What does it cost to align the spins of Bi¹⁴⁺?

The bismuth ion Bi¹⁴⁺ has 69 electrons and a fixed nucleus, with H = Σᵢ(−½∇ᵢ² − 83/rᵢ) + W (continuum, nonrelativistic, atomic units), where W sums 1/rᵢⱼ over 2346 pairs. Bound the lowest energy E(S) at total spin S = 1/2, 11/2, 21/2, 31/2, 41/2, 53/2, 59/2, 67/2 and 69/2, and compare it with the ground state's, E₀.

Bounds, including those on the percentage cost of full polarization, are rounded outwards (lower ones down, upper ones up). Gaps and percentages come from the printed numbers.

The Hartree–Fock determinant [Xe] 4f¹⁴ 5d ²D gives E₀ ≤ −20035. A multiplet of spin S or more has a component with 69/2 + S electrons up and 69/2 − S down, which fill levels separately. Without W, shell n holds n² of each at −3444.5/n²:

S | up, by shell | down, by shell | Σ 1/(2n²) | E(S) ≥
1/2 | 1 + 4 + 9 + 16 + 5 | 1 + 4 + 9 + 16 + 4 | 209/50 | −28797
11/2 | 1 + 4 + 9 + 16 + 10 | 1 + 4 + 9 + 15 | 667/160 | −28719
21/2 | 1 + 4 + 9 + 16 + 15 | 1 + 4 + 9 + 10 | 329/80 | −28332
31/2 | 1 + 4 + 9 + 16 + 20 | 1 + 4 + 9 + 5 | 649/160 | −27944
41/2 | 1 + 4 + 9 + 16 + 25 | 1 + 4 + 9 | 4 | −27556
53/2 | 1 + 4 + 9 + 16 + 25 + 6 | 1 + 4 + 3 | 15/4 | −25834
59/2 | 1 + 4 + 9 + 16 + 25 + 9 | 1 + 4 | 29/8 | −24973
67/2 | 1 + 4 + 9 + 16 + 25 + 13 | 1 | 229/72 | −21911
69/2 | 1 + 4 + 9 + 16 + 25 + 14 | 0 | 97/36 | −18563

This already excludes S = 69/2 for the ground state. Smearing the 69 electrons to Gaussians of width s lowers their repulsion, and their difference from a screening charge (charges q shaped like exp(−r²/a²)) has a positive Coulomb energy. Dropping that square gives Onsager's inequality W ≥ Σᵢu(rᵢ) − D, with u(r) = maxₛ[Σq erf(r/√(a² + s²))/r − 1/(√(2π)s)] and D = ΣΣqq′/√(π(a² + a′²)). That leaves independent electrons, whose lowest levels we add up. In −½∇² − 83/r + u with no condition on the spin, (q, a) = (3.5, 0.025), (13.8, 0.089), (30.4, 0.27), (20.9, 0.6) gives D ≤ 7166.14 and, per electron, the lower bounds 1s² −3016.85, 2s² −523.56, 2p⁶ −506.59, 3s² −135.41, 3p⁶ −126.96, 3d¹⁰ −110.72, 4s² −39.37, 4p⁶ −35.53, 4d¹⁰ −28.30, 4f¹⁴ −18.41, 5s² −14.89, 5p⁶ −13.42, 5d −10.80, so E₀ ≥ −13213.90 − 7166.14 ≥ −20381.

Refitting the screening for each S, and taking a determinant of that spin, brackets each excitation energy:

S | determinant | E(S) ≤ | E(S) ≥ | E(S) − E₀
1/2 | [Xe] 4f¹⁴ 5d | −20035 | −20381 | 0 to 346
11/2 | [Kr] 4d¹⁰ 4f¹³ 5s 5p³ 5d⁵ 5f | −20015 | −20357 | 0 to 366
21/2 | [Kr] 4d¹⁰ 4f⁸ 5s 5p³ 5d⁵ 5f⁶ | −19960 | −20293 | 0 to 421
31/2 | [Kr] 4d⁶ 4f⁷ 5s 5p³ 5d⁵ 5f⁷ 6s 6p³ | −19848 | −20170 | 0 to 533
41/2 | [Ar] 3d¹⁰ 4s 4p³ 4d⁵ 4f⁷ 5s 5p³ 5d⁵ 5f⁷ 5g⁴ 6s 6p³ 6d | −19672 | −19979 | 56 to 709
53/2 | [Ne] 3s² 3p⁵ 3d⁵ 4s 4p³ 4d⁵ 4f⁷ 5s 5p³ 5d⁵ 5f⁷ 5g⁹ 6s 6p³ 6d² | −18920 | −19191 | 844 to 1461
59/2 | [Ne] 3s 3p³ 3d⁵ 4s 4p³ 4d⁵ 4f⁷ 5s 5p³ 5d⁵ 5f⁷ 5g⁹ 6s 6p³ 6d⁵ | −18469 | −18719 | 1316 to 1912
67/2 | 1s² 2s 2p³ 3s 3p³ 3d⁵ 4s 4p³ 4d⁵ 4f⁷ 5s 5p³ 5d⁵ 5f⁷ 5g⁹ 6s 6p³ 6d⁵ 6f⁴ | −16220 | −16414 | 3621 to 4161
69/2 | 1s 2s 2p³ 3s 3p³ 3d⁵ 4s 4p³ 4d⁵ 4f⁷ 5s 5p³ 5d⁵ 5f⁷ 5g⁹ 6s 6p³ 6d⁵ 6f⁵ | −13110 | −13272 | 6763 to 7271

Here are the certificates for four of these rows. For S = 31/2, (q, a) = (3.5, 0.025), (13.4, 0.088), (26.4, 0.25), (25, 0.75) and D ≤ 6527.90 (the unrounded sum of self-energies near 195, 814, 1112, 332 and cross terms near 578, 415, 132, 1506, 501, 942). For S = 41/2, (q, a) = (2.8, 0.022), (11.1, 0.076), (23.9, 0.21), (30.2, 0.71) and D ≤ 6291.84 (the unrounded sum of self-energies near 142, 647, 1085, 512 and cross terms near 443, 358, 134, 1340, 530, 1100). For S = 59/2, (q, a) = (2.7, 0.022), (10.3, 0.074), (20.5, 0.25), (34.5, 0.72) and D ≤ 5350.41 (the unrounded sum of self-energies near 132, 572, 671, 660 and cross terms near 406, 249, 146, 914, 554, 1047). For S = 69/2, (q, a) = (3.2, 0.037), (12.2, 0.13), (26.6, 0.37), (26.7, 0.89) and D ≤ 4515.91 (the unrounded sum of self-energies near 110, 457, 763, 320 and cross terms near 326, 258, 108, 934, 409, 831). Lower bounds on the filled levels:

subshell | S = 31/2 | S = 41/2 | S = 59/2 | S = 69/2
1s | 1↑ 1↓ −3029.62 | 1↑ 1↓ −3035.36 | 1↑ 1↓ −3076.24 | 1↑ −3165.89
2s | 1↑ 1↓ −536.43 | 1↑ 1↓ −542.25 | 1↑ 1↓ −577.12 | 1↑ −622.54
2p | 3↑ 3↓ −519.46 | 3↑ 3↓ −525.46 | 3↑ 3↓ −561.67 | 3↑ −613.82
3s | 1↑ 1↓ −147.60 | 1↑ 1↓ −152.50 | 1↑ −174.48 | 1↑ −192.88
3p | 3↑ 3↓ −139.22 | 3↑ 3↓ −144.24 | 3↑ −167.33 | 3↑ −187.66
3d | 5↑ 5↓ −123.19 | 5↑ 5↓ −128.43 | 5↑ −154.30 | 5↑ −177.42
4s | 1↑ 1↓ −48.34 | 1↑ −51.62 | 1↑ −60.99 | 1↑ −68.36
4p | 3↑ 3↓ −44.51 | 3↑ −47.82 | 3↑ −57.49 | 3↑ −65.41
4d | 5↑ 1↓ −37.36 | 5↑ −40.74 | 5↑ −51.12 | 5↑ −59.66
4f | 7↑ −27.82 | 7↑ −31.40 | 7↑ −43.06 | 7↑ −51.37
5s | 1↑ −18.70 | 1↑ −19.91 | 1↑ −23.20 | 1↑ −26.05
5p | 3↑ −17.05 | 3↑ −18.23 | 3↑ −21.51 | 3↑ −24.48
5d | 5↑ −14.07 | 5↑ −15.18 | 5↑ −18.45 | 5↑ −21.45
5f | 7↑ −10.39 | 7↑ −11.39 | 7↑ −14.52 | 7↑ −17.15
5g | empty | 5↑ −7.70 | 9↑ −9.85 | 9↑ −11.81
6s | 1↑ −9.14 | 1↑ −9.61 | 1↑ −10.62 | 1↑ −11.48
6p | 3↑ −8.44 | 3↑ −8.90 | 3↑ −9.87 | 3↑ −10.73
6d | empty | empty | 5↑ −8.55 | 5↑ −9.32
6f | empty | empty | empty | 5↑ −7.44

So E(31/2) ≥ −13641.31 − 6527.90 ≥ −20170, E(41/2) ≥ −13686.34 − 6291.84 ≥ −19979, E(59/2) ≥ −13368.44 − 5350.41 ≥ −18719 and E(69/2) ≥ −8755.88 − 4515.91 ≥ −13272. As −19979 > −20035, every ground state of Bi¹⁴⁺ has S ≤ 39/2. S = 31/2 is not excluded: its determinant is 187 above the best one, but its gap is 322. Between neighbouring rows the bounds prove E(41/2) < E(53/2), E(53/2) < E(59/2), E(59/2) < E(67/2) and E(67/2) < E(69/2).

Each gap, split by evaluating the steps in the determinant, against its exchange energy X (uncertified):

S | gap | smearing loss | dropped square | the rest | X | gap/X
1/2 | 346 | 150 | 192 | 4 | 357 | 0.97
11/2 | 342 | 148 | 191 | 3 | 357 | 0.96
21/2 | 333 | 145 | 185 | 3 | 352 | 0.95
31/2 | 322 | 139 | 179 | 4 | 347 | 0.93
41/2 | 307 | 131 | 172 | 4 | 346 | 0.89
53/2 | 271 | 114 | 155 | 2 | 330 | 0.82
59/2 | 250 | 104 | 143 | 3 | 327 | 0.76
67/2 | 194 | 78 | 114 | 2 | 302 | 0.64
69/2 | 162 | 59 | 101 | 2 | 282 | 0.57

From S = 1/2 to 69/2 the antiparallel pairs, which no Fermi hole keeps apart, go from 1190 to 0, and the smearing loss from 42% to 21% of X. Full polarization costs between 33.7% and 35.7% of the total binding energy.